Ground-state bootstrap of an anharmonic well in a magnetic field

A spinless particle of unit mass and charge moves in ℝ², with ħ = 1, in a uniform field B = 4 across the plane. H = ½(p − A)² + V, with A = ½B(−y, x) and
  V = 2x² + 0.25x⁴ − y² + y⁴ − 2x.
Bound the ground energy E₀ on both sides.

Bounds, including those on V and trial energies, are rounded outwards (lower ones down, upper ones up). Widths, growth factors and percentages come from the printed numbers, and keep two significant digits.

Expanded,
  H = 0.5p_x² + 0.5p_y² − 2xp_y + 2yp_x + 0.25x⁴ + y⁴ + 4x² + y² − 2x.
Means are averaged over the symmetry y → −y with complex conjugation. The equations of motion are
  i[H, x] = p_x + 2y
  i[H, y] = p_y − 2x
  i[H, p_x] = 2p_y − x³ − 8x + 2
  i[H, p_y] = −2p_x − 4y³ − 2y
and stationarity gives
  O = y: ⟨p_y⟩ − 2⟨x⟩ = 0
  O = p_x: 2⟨p_y⟩ − ⟨x³⟩ − 8⟨x⟩ + 2 = 0
  O = xy: ⟨xp_y⟩ + ⟨yp_x⟩ − 2⟨x²⟩ + 2⟨y²⟩ = 0
  O = xp_x: ⟨p_x²⟩ + 2⟨xp_y⟩ + 2⟨yp_x⟩ − ⟨x⁴⟩ − 8⟨x²⟩ + 2⟨x⟩ = 0
  O = yp_y: ⟨p_y²⟩ − 2⟨xp_y⟩ − 2⟨yp_x⟩ − 4⟨y⁴⟩ − 2⟨y²⟩ = 0
No operator lowers the ground energy, so ⟨O†[H, O]⟩ ≥ 0:
  O = x − iy: −⟨xp_y⟩ + ⟨yp_x⟩ + 2⟨x²⟩ + 2⟨y²⟩ + 1 ≥ 0
  O = p_x + ip_y: −2⟨p_x²⟩ − 2⟨p_y²⟩ + ⟨x³p_y⟩ − 4⟨y³p_x⟩ + 8⟨xp_y⟩ − 2⟨yp_x⟩ − 2⟨p_y⟩ + 1.5⟨x²⟩ + 6⟨y²⟩ + 5 ≥ 0
  O = p_x − ip_y: 2⟨p_x²⟩ + 2⟨p_y²⟩ − ⟨x³p_y⟩ + 4⟨y³p_x⟩ − 8⟨xp_y⟩ + 2⟨yp_x⟩ + 2⟨p_y⟩ + 1.5⟨x²⟩ + 6⟨y²⟩ + 5 ≥ 0
  O = p_x − ix: −⟨p_x²⟩ + 2⟨xp_y⟩ − 2⟨yp_x⟩ − ⟨x⁴⟩ − 6.5⟨x²⟩ + 2⟨x⟩ + 4.5 ≥ 0
  O = p_y − iy: −⟨p_y²⟩ + 2⟨xp_y⟩ − 2⟨yp_x⟩ − 4⟨y⁴⟩ + 4⟨y²⟩ + 1.5 ≥ 0

The lowest Landau level and V ≥ −0.737, which a sum of squares proves, give E₀ ≥ 1.263. With mixed moments, H equals 1.58 + v†Gv, where the positive pivots of G's Gaussian elimination show that it is a sum of squares:
  v = (p_y, ip_x, y², x², iy, x, 1), G = [0.5, −0.416, 0, 0, −0.969, −1, 0; −0.416, 0.5, 0, 0.056, 1, 1.38, −0.259; 0, 0, 1, 0, 0, 0, −0.563; 0, 0.056, 0, 0.25, 0.07, 0, −0.08; −0.969, 1, 0, 0.07, 2.126, 2.63, −0.326; −1, 1.38, 0, 0, 2.63, 4.16, −0.944; 0, −0.259, −0.563, −0.08, −0.326, −0.944, 0.769], pivots ≈ 0.50, 0.15, 1.0, 0.23, 0.0040, 0.035, 0.013
So E₀ ≥ 1.58.

By themselves, squares O†O with O above weight 2 add nothing, since their leading terms can't cancel. They count in the rows that impose both ⟨O†O⟩ ≥ 0 and ⟨O†[H, O]⟩ ≥ 0. The weights are 1 for x and y and 2 for each momentum. The table has the least and greatest ⟨H⟩ that the constraints allow, for all O up to a weight, from exactly checked semidefinite duals. The width between them is relative to E₀ − min V ≈ 2.61.

constraints | free moments | lower | upper | width | seconds
squares only | 16 | 1.60 | none | — | 0.02
both, weight 2 | 13 | 1.60 | 2.06 | 0.18 | 0.04
both, weight 3 | 27 | 1.8670 | 1.929 | 0.024 | 0.08
both, weight 4 | 43 | 1.872261 | 1.87263 | 1.4×10⁻⁴ | 0.4
both, weight 5 | 70 | 1.87228182 | 1.87228206 | 9.2×10⁻⁸ | 2

A trial state with 46 oscillator states a mode gives E₀ ≤ 1.87228189. With constraints left out at weight 4, each bound's distance from the opposite end of the best interval, [1.87228182, 1.87228189], grows by the factor in brackets:

restriction | lower | upper
momenta appear in no product | 1.848 (×1200) | 2.06 (×540)
no product of two momenta | 1.87209 (×9.2) | 1.8748 (×7.2)
no O above weight 2 mixes variables | 1.87135 (×45) | 1.892 (×57)
⟨O†[H, O]⟩ ≥ 0 only to weight 3, stationarity kept | 1.8670 (×250) | 1.929 (×160)
⟨O†O⟩ only to weight 3 | 1.8705 (×85) | 1.901 (×82)

With ⟨H⟩ at most the trial state's energy, the constraints bound other means, beside uncertified values.

mean of | certified at weight 4 | an optimum with squares only
L = xp_y − yp_x | [0.50704, 0.50774] | 0.93
x² + y² | [0.63849, 0.63883] | 0.88
x | [0.43367, 0.43369] | 0.44
x² − y² | [0.02214, 0.02249] | −0.24
(x² + y²)² | [0.70866, 0.70916] | 0.87

The trial states (x + iy)ᵐ exp(−(x² + y²)/4v) have energies
  m = 0: 0.25/v + 5v + 3.75v² ≤ 2.400 at v = 0.2
  m = 1: 0.5/v − 2 + 10v + 11.25v² ≤ 2.938 at v = 0.19
At B = 0, weight 4 and a trial state put the ground energy in [0.959311, 0.959362], so the diamagnetic shift is in [0.9129198, 0.9129709]. Keeping the zero-field state adds B²⟨x² + y²⟩/8 ≈ 1.552, which is 70% above the shift's upper bound. In other fields, at weight 4:

B | E₀ | ⟨xp_y − yp_x⟩
2 | [1.22136, 1.22211] | [0.2299, 0.2312]
6 | [2.70868, 2.70939] | [0.8371, 0.8419]
8 | [3.6227, 3.6244] | [1.221, 1.239]